A lower bound worked in full for HSNCO, (4e, 4o)

The model geometry is planar Cs, with these bond lengths in Å: C–O 1.17; C–N 1.21; N–S 1.67; S–H 1.35. Angles: O–C–N 180°, S–N–C 142°, H–S–N 95°. Dihedral: H–S–N–C 180°. H is the Coulomb Hamiltonian of 4 electrons in the 4 natural orbitals of a ¹A′ CASSCF/cc-pVDZ solution, with 17 inner orbitals (14 a′, 3 a″) kept full.

Orbitals (Cs labels; main atomic weights):
1 (a″): mixed π; O 2p 81%, N 2p 10%
2 (a′): in-plane π(C–O); O 2p 77%, C 2p 14%
3 (a′): in-plane π*(C–O, C–N); C 2p 51%, O 2p 19%, non-valence 17%
4 (a″): π*(C–O, C–N); C 2p 46%, N 2p 16%, non-valence 23%

With E_pq = Σ_σ a†_pσ a_qσ, and leaving out the constant energy of the nuclei and inner orbitals, H = Σ h_pq E_pq + ½ Σ (pq|rs)(E_pq E_rs − δ_qr E_ps). The integrals below, rounded to whole millihartrees (mEh), define this finite model, whose lower bounds say nothing about the continuum. Those not related to them by permutation symmetry are zero.
h₁₁ = −2323, h₂₂ = −2322, h₃₃ = −1540, h₄₄ = −1439, h₁₄ = 488, h₂₃ = −487
(11|11) = 645, (22|22) = 629, (33|33) = 564, (44|44) = 545, (11|22) = 580, (11|33) = 527, (11|44) = 560, (22|33) = 566, (22|44) = 518, (33|44) = 512
(12|12) = 28, (13|13) = 15, (14|14) = 162, (23|23) = 169, (24|24) = 15, (34|34) = 21
(11|14) = −185, (11|23) = 160, (12|13) = 12, (12|24) = −10, (12|34) = −20, (13|24) = −15, (13|34) = −7, (14|22) = −152, (14|23) = −135, (14|33) = −111, (14|44) = −121, (22|23) = 172, (23|33) = 116, (23|44) = 102, (24|34) = 5

Enclose its lowest singlet energy E by a trial state and a certificate short enough to check.

Energy bounds are rounded outwards (lower ones down, upper ones up), and floors on eigenvalues and the certificate's constant are rounded down. Gaps come from the printed energies.

The determinant Φ with occupations |2200⟩ has E₀ = 2h₁₁ + 2h₂₂ + (11|11) + (22|22) + 4(11|22) − 2(12|12) = −5752. These orthogonal functions have its spin:
E₃₂E₄₁Φ, with squared norm 4 and coupling to Φ −2(13|24) + 4(14|23) = −510
E₃₂²Φ/2, with coupling to Φ (23|23) = 169, lies −2h₂₂ + 2h₃₃ − (22|22) + (33|33) − 4(11|22) + 4(11|33) + 2(12|12) − 2(13|13) = 1313 above it
E₄₁²Φ/2, with coupling to Φ (14|14) = 162
E₃₁²E₄₂²Φ/4, with coupling to Φ 0
On Φ and these, H − E₀ has the lower triangle [0; −510, 6730; 169, −500, 1313; 162, −500, 0, 1446; 0, −510, 162, 169, 2909]. The coefficients 1, 0.06, −0.1, −0.09, 0.02 give E ≤ −5752 − 65.0062/1.0329 ≤ −5814.93. Full CI, which is numerically exact, gives E ≤ −5816.741, so the correlation energy E₀ − E is 64.741 mEh.

On 4 electrons, H is a sum over pairs of K = (h + h′)/3 + v, where h and h′ act on the pair's two electrons and v is their repulsion. A singlet has on average 3 singlet and 3 triplet pairs. Each costs at least K's lowest eigenvalue for its spin (the D condition). The normalized pair 11 has 2×(−2323)/3 + 645 = −903.7, and 12 has (−2323 − 2322)/3 + 580 ± 28. Here are K's blocks, as rounded lower triangles, each with a floor on its eigenvalues that was proved by exact elimination.
Singlet 11, 14, 22, 23, 33, 44: [−903.7; −31.6, −532.0; 28.0, −14.1, −919.0; 17.0, −35.0, 13.7, −552.3; 15.0, −9.9, 169.0, −65.5, −462.7; 162.0, 58.9, 15.0, 7.1, 21.0, −414.3] ≥ −987.4
Singlet 12, 13, 24, 34: [−940.3; 9.7, −745.7; 0.7, −155.0, −720.7; −150.0, 44.7, −55.3, −460.0] ≥ −985.4
Triplet 12, 13, 24, 34: [−996.3; −14.3, −775.7; −20.7, 115.0, −750.7; 120.0, −58.7, −65.3, −502.0] ≥ −1024.1
Triplet 14, 23: [−856.0; −5.0, −890.3] ≥ −891.1
So E ≥ −3×987.4 − 3×1024.1 = −6034.5, a gap of 336% of the correlation energy.

Holes give the Q condition. The full shell has the Fock elements F₁₁ = −2323 + 645 + 2×580 − 28 + 2×527 − 15 + 2×560 − 162 = 1451, F₂₂ = −2322 + 629 + 2×580 − 28 + 2×566 − 169 + 2×518 − 15 = 1423, F₃₃ = −1540 + 564 + 2×527 − 15 + 2×566 − 169 + 2×512 − 21 = 2029, F₄₄ = −1439 + 545 + 2×560 − 162 + 2×518 − 15 + 2×512 − 21 = 2088, F₁₄ = −327 and F₂₃ = 308, and the energy tr(h + F) = −633. Its 4 holes have −F for h and the same repulsion, and form 3 singlet and 3 triplet pairs.
Singlet 11, 14, 22, 23, 33, 44: [−322.3; −107.5, −457.7; 28.0, −14.1, −319.7; 17.0, −35.0, 98.1, −415.7; 15.0, −9.9, 169.0, 18.9, −788.7; 162.0, −17.0, 15.0, 7.1, 21.0, −847.0] ≥ −897.0
Singlet 12, 13, 24, 34: [−350.0; 69.3, −618.0; −53.0, −155.0, −637.3; −150.0, −9.0, 4.3, −839.3] ≥ −882.2
Triplet 12, 13, 24, 34: [−406.0; 45.3, −648.0; 33.0, 115.0, −667.3; 120.0, −5.0, −5.7, −881.3] ≥ −911.1
Triplet 14, 23: [−781.7; −5.0, −753.7] ≥ −782.6
So E ≥ −633 − 3×897.0 − 3×911.1 = −6057.3, a gap of 372%.

Subtracting squares first does better. Let γ_pq = ⟨E_pq⟩ and Γ_pq,rs = Σ_στ ⟨a†_pσ a†_qτ a_sτ a_rσ⟩ = Γ_qp,sr = Γ_rs,pq in a real state, so that ⟨H⟩ = Σ h_pq γ_pq + ½ Σ (pr|qs) Γ_pq,rs. ‖B‖² is ⟨B†B⟩ summed over any spin components, and P†_pq = a†_p↑a†_q↓ + a†_q↑a†_p↓ (one term if p = q).
s₁ = ‖E₂₃ − 0.59E₁₄ + 0.21E₃₂ − 0.19E₄₁‖² = 0.0361γ₁₁ + 0.0441γ₂₂ + γ₃₃ + 0.3481γ₄₄ + 0.3842Γ₁₄,₄₁ + 1.0441Γ₂₃,₃₂ + 0.2242Γ₁₁,₄₄ − 0.6278Γ₁₂,₄₃ − 1.2598Γ₁₃,₄₂ + 0.42Γ₂₂,₃₃
s₂ = ‖P†₁₁ + 0.55P†₂₂ + 0.12P†₄₄ + 0.1P†₃₃‖² = 1.3269 − γ₁₁ − 0.3025γ₂₂ − 0.01γ₃₃ − 0.0144γ₄₄ + 0.5Γ₁₁,₁₁ + 0.15125Γ₂₂,₂₂ + 0.005Γ₃₃,₃₃ + 0.0072Γ₄₄,₄₄ + 0.55Γ₁₁,₂₂ + 0.1Γ₁₁,₃₃ + 0.12Γ₁₁,₄₄ + 0.055Γ₂₂,₃₃ + 0.066Γ₂₂,₄₄ + 0.012Γ₃₃,₄₄
s₃ = ‖P†₁₂ − 0.18P†₂₄ − 0.09P†₃₄‖² = 2.081 − γ₁₁ − 1.0324γ₂₂ − 0.0081γ₃₃ − 0.0405γ₄₄ + 0.36γ₁₄ − 0.0324γ₂₃ + Γ₁₂,₁₂ + Γ₁₂,₂₁ + 0.0324Γ₂₄,₂₄ + 0.0324Γ₂₄,₄₂ + 0.0081Γ₃₄,₃₄ + 0.0081Γ₃₄,₄₃ − 0.36Γ₁₂,₂₄ − 0.18Γ₁₂,₃₄ − 0.36Γ₁₂,₄₂ − 0.18Γ₁₂,₄₃ + 0.0324Γ₂₄,₃₄ + 0.0324Γ₂₄,₄₃
s₄ = ‖P†₂₂ + 0.24P†₂₃ + 0.11P†₃₃‖² = 1.1273 − 1.0576γ₂₂ − 0.0697γ₃₃ − 0.5328γ₂₃ + 0.5Γ₂₂,₂₂ + 0.0576Γ₂₃,₂₃ + 0.0576Γ₂₃,₃₂ + 0.00605Γ₃₃,₃₃ + 0.48Γ₂₂,₂₃ + 0.11Γ₂₂,₃₃ + 0.0528Γ₂₃,₃₃
s₅ = ‖P†₁₁ − 0.17P†₁₄ + 0.08P†₄₄ + 0.05P†₂₃‖² = 1.0692 − 1.0289γ₁₁ − 0.0025γ₂₂ − 0.0025γ₃₃ − 0.0353γ₄₄ + 0.3672γ₁₄ + 0.5Γ₁₁,₁₁ + 0.0289Γ₁₄,₁₄ + 0.0289Γ₁₄,₄₁ + 0.0025Γ₂₃,₂₃ + 0.0025Γ₂₃,₃₂ + 0.0032Γ₄₄,₄₄ − 0.34Γ₁₁,₁₄ + 0.1Γ₁₁,₂₃ + 0.08Γ₁₁,₄₄ − 0.017Γ₁₄,₂₃ − 0.017Γ₁₄,₃₂ − 0.0272Γ₁₄,₄₄ + 0.008Γ₂₃,₄₄
s₆ = ‖E₁₄ + 0.26E₃₃ − 0.12E₃₂ + 0.1E₄₁‖² = 0.01γ₁₁ + 0.0144γ₂₂ + 0.0676γ₃₃ + γ₄₄ − 0.0624γ₂₃ + 1.01Γ₁₄,₄₁ + 0.0144Γ₂₃,₃₂ + 0.0676Γ₃₃,₃₃ + 0.2Γ₁₁,₄₄ − 0.24Γ₁₂,₄₃ − 0.024Γ₁₃,₄₂ + 0.572Γ₁₃,₄₃ − 0.0624Γ₂₃,₃₃
s₇ = ‖P†₁₃ + 0.78P†₁₂‖² = 3.2168 − 1.6084γ₁₁ − 0.6084γ₂₂ − γ₃₃ − 1.56γ₂₃ + 0.6084Γ₁₂,₁₂ + 0.6084Γ₁₂,₂₁ + Γ₁₃,₁₃ + Γ₁₃,₃₁ + 1.56Γ₁₂,₁₃ + 1.56Γ₁₂,₃₁
s₈ = ‖E₂₄ + 0.39E₄₃ − 0.38E₁₂‖² = 0.1444γ₂₂ + 0.1521γ₃₃ + γ₄₄ + 0.1444Γ₁₂,₂₁ + Γ₂₄,₄₂ + 0.1521Γ₃₄,₄₃ − 0.2964Γ₁₃,₂₄ − 0.76Γ₁₄,₂₂ + 0.78Γ₂₃,₄₄
s₉ = ‖E₄₃ − 0.94E₁₂ − 0.75E₂₄‖² = 0.8836γ₂₂ + γ₃₃ + 0.5625γ₄₄ + 0.8836Γ₁₂,₂₁ + 0.5625Γ₂₄,₄₂ + Γ₃₄,₄₃ − 1.88Γ₁₃,₂₄ + 1.41Γ₁₄,₂₂ − 1.5Γ₂₃,₄₄
s₁₀ = ‖P†₂₂ − 0.56P†₁₁ + 0.13P†₃₃ − 0.02P†₄₄‖² = 1.3309 − 0.3136γ₁₁ − γ₂₂ − 0.0169γ₃₃ − 0.0004γ₄₄ + 0.1568Γ₁₁,₁₁ + 0.5Γ₂₂,₂₂ + 0.00845Γ₃₃,₃₃ + 0.0002Γ₄₄,₄₄ − 0.56Γ₁₁,₂₂ − 0.0728Γ₁₁,₃₃ + 0.0112Γ₁₁,₄₄ + 0.13Γ₂₂,₃₃ − 0.02Γ₂₂,₄₄ − 0.0026Γ₃₃,₄₄

In ⟨H⟩ − 287s₁ − 57s₂ − 69s₃ − 114.3s₄ − 240s₅ − 224s₆ − 9.1s₇ − 89.9s₈ − 35.6s₉ − 10s₁₀, these coefficients change:
constant: −1.3269×57 − 2.081×69 − 1.1273×114.3 − 1.0692×240 − 3.2168×9.1 − 1.3309×10 ≥ −647.27
γ₁₁: −2323 − 0.0361×287 + 57 + 69 + 1.0289×240 − 0.01×224 + 1.6084×9.1 + 0.3136×10 ≈ −1944.89
γ₂₂: −2322 − 0.0441×287 + 0.3025×57 + 1.0324×69 + 1.0576×114.3 + 0.0025×240 − 0.0144×224 + 0.6084×9.1 − 0.1444×89.9 − 0.8836×35.6 + 10 ≈ −2156.82
γ₃₃: −1540 − 287 + 0.01×57 + 0.0081×69 + 0.0697×114.3 + 0.0025×240 − 0.0676×224 + 9.1 − 0.1521×89.9 − 35.6 + 0.0169×10 ≈ −1872.45
γ₄₄: −1439 − 0.3481×287 + 0.0144×57 + 0.0405×69 + 0.0353×240 − 224 − 89.9 − 0.5625×35.6 + 0.0004×10 ≈ −1860.74
γ₁₄: 976 − 0.36×69 − 0.3672×240 ≈ 863.03
γ₂₃: −974 + 0.0324×69 + 0.5328×114.3 + 0.0624×224 + 1.56×9.1 ≈ −882.69
Γ₁₁,₁₁: 322.5 − 0.5×57 − 0.5×240 − 0.1568×10 ≈ 172.43
Γ₁₂,₁₂: 580 − 69 − 0.6084×9.1 ≈ 505.46
Γ₁₂,₂₁: 28 − 69 − 0.6084×9.1 − 0.1444×89.9 − 0.8836×35.6 ≈ −90.97
Γ₁₃,₁₃: 527 − 9.1 = 517.9
Γ₁₃,₃₁: 15 − 9.1 = 5.9
Γ₁₄,₁₄: 560 − 0.0289×240 ≈ 553.06
Γ₁₄,₄₁: 162 − 0.3842×287 − 0.0289×240 − 1.01×224 ≈ −181.44
Γ₂₂,₂₂: 314.5 − 0.15125×57 − 0.5×114.3 − 0.5×10 ≈ 243.73
Γ₂₃,₂₃: 566 − 0.0576×114.3 − 0.0025×240 ≈ 558.82
Γ₂₃,₃₂: 169 − 1.0441×287 − 0.0576×114.3 − 0.0025×240 − 0.0144×224 ≈ −141.07
Γ₂₄,₂₄: 518 − 0.0324×69 ≈ 515.76
Γ₂₄,₄₂: 15 − 0.0324×69 − 89.9 − 0.5625×35.6 ≈ −97.16
Γ₃₃,₃₃: 282 − 0.005×57 − 0.00605×114.3 − 0.0676×224 − 0.00845×10 ≈ 265.8
Γ₃₄,₃₄: 512 − 0.0081×69 ≈ 511.44
Γ₃₄,₄₃: 21 − 0.0081×69 − 0.1521×89.9 − 35.6 ≈ −28.83
Γ₄₄,₄₄: 272.5 − 0.0072×57 − 0.0032×240 − 0.0002×10 ≈ 271.32
Γ₁₁,₁₄: −370 + 0.34×240 = −288.4
Γ₁₁,₂₂: 28 − 0.55×57 + 0.56×10 = 2.25
Γ₁₁,₂₃: 24 − 0.1×240 = 0
Γ₁₁,₃₃: 15 − 0.1×57 + 0.0728×10 ≈ 10.03
Γ₁₁,₄₄: 162 − 0.2242×287 − 0.12×57 − 0.08×240 − 0.2×224 − 0.0112×10 ≈ 26.7
Γ₁₂,₁₃: 320 − 1.56×9.1 ≈ 305.8
Γ₁₂,₂₄: −20 + 0.36×69 = 4.84
Γ₁₂,₃₁: 24 − 1.56×9.1 ≈ 9.8
Γ₁₂,₃₄: −30 + 0.18×69 = −17.58
Γ₁₂,₄₂: −304 + 0.36×69 = −279.16
Γ₁₂,₄₃: −270 + 0.6278×287 + 0.18×69 + 0.24×224 ≈ −23.64
Γ₁₃,₂₄: −40 + 0.2964×89.9 + 1.88×35.6 ≈ 53.57
Γ₁₃,₄₂: −270 + 1.2598×287 + 0.024×224 ≈ 96.94
Γ₁₃,₄₃: −222 − 0.572×224 ≈ −350.13
Γ₁₄,₂₂: −20 + 0.76×89.9 − 1.41×35.6 ≈ −1.87
Γ₁₄,₂₃: −40 + 0.017×240 = −35.92
Γ₁₄,₃₂: −30 + 0.017×240 = −25.92
Γ₁₄,₄₄: −242 + 0.0272×240 ≈ −235.47
Γ₂₂,₂₃: 344 − 0.48×114.3 ≈ 289.14
Γ₂₂,₃₃: 169 − 0.42×287 − 0.055×57 − 0.11×114.3 − 0.13×10 ≈ 31.45
Γ₂₂,₄₄: 15 − 0.066×57 + 0.02×10 ≈ 11.44
Γ₂₃,₃₃: 232 − 0.0528×114.3 + 0.0624×224 ≈ 239.94
Γ₂₃,₄₄: 10 − 0.008×240 − 0.78×89.9 + 1.5×35.6 ≈ −8.64
Γ₂₄,₃₄: 204 − 0.0324×69 ≈ 201.76
Γ₂₄,₄₃: 10 − 0.0324×69 ≈ 7.76
Γ₃₃,₄₄: 21 − 0.012×57 + 0.0026×10 ≈ 20.34
Sharing each, unrounded, among its equal moments gives new integrals, and a new K.
Singlet 11, 14, 22, 23, 33, 44: [−951.73; −0.51, −896.92; 2.25, −1.32, −950.42; 0, −30.92, −3.60, −925.34; 10.03, −9.90, 31.45, −38.39, −716.71; 26.70, 36.91, 11.44, −6.11, 20.34, −697.85] ≥ −955.15
Singlet 12, 13, 24, 34: [−952.75; 10.69, −748.65; 6.68, 75.26, −920.58; −20.61, −38.23, −42.35, −761.79] ≥ −955.17
Triplet 12, 13, 24, 34: [−770.80; 0.88, −760.45; −1.84, −21.68, −726.26; 3.03, 24.23, −50.12, −704.12] ≥ −770.97
Triplet 14, 23: [−534.04; −5.00, −643.21] ≥ −643.44
So E ≥ −647.27 − 3×955.17 − 3×770.97 = −5825.69, a gap of 14%, and with the short trial state −5825.69 ≤ E ≤ −5814.93.

What each square buys, with the weights optimized afresh each time:
square | E ≥ with those up to it | E ≥ with all but it
s₁ | −5916.8 | −5975.2
s₂ | −5892.6 | −5874.4
s₃ | −5889.7 | −5892.5
s₄ | −5871.5 | −5853.9
s₅ | −5852.6 | −5863.5
s₆ | −5841.2 | −5843.1
s₇ | −5833.7 | −5830.0
s₈ | −5831.4 | −5833.7
s₉ | −5825.9 | −5831.4
s₁₀ | −5825.5 | −5825.9

A semidefinite program over all squares of aa, a†a† and a†a (DQG) certifies −5818.071 (a gap of 2.1%, in 0.02 s). Adding T1 and T2′, the sums of two squares of cubic operators whose three-electron terms cancel, gives −5817.060 (a gap of 0.49%, in 0.05 s).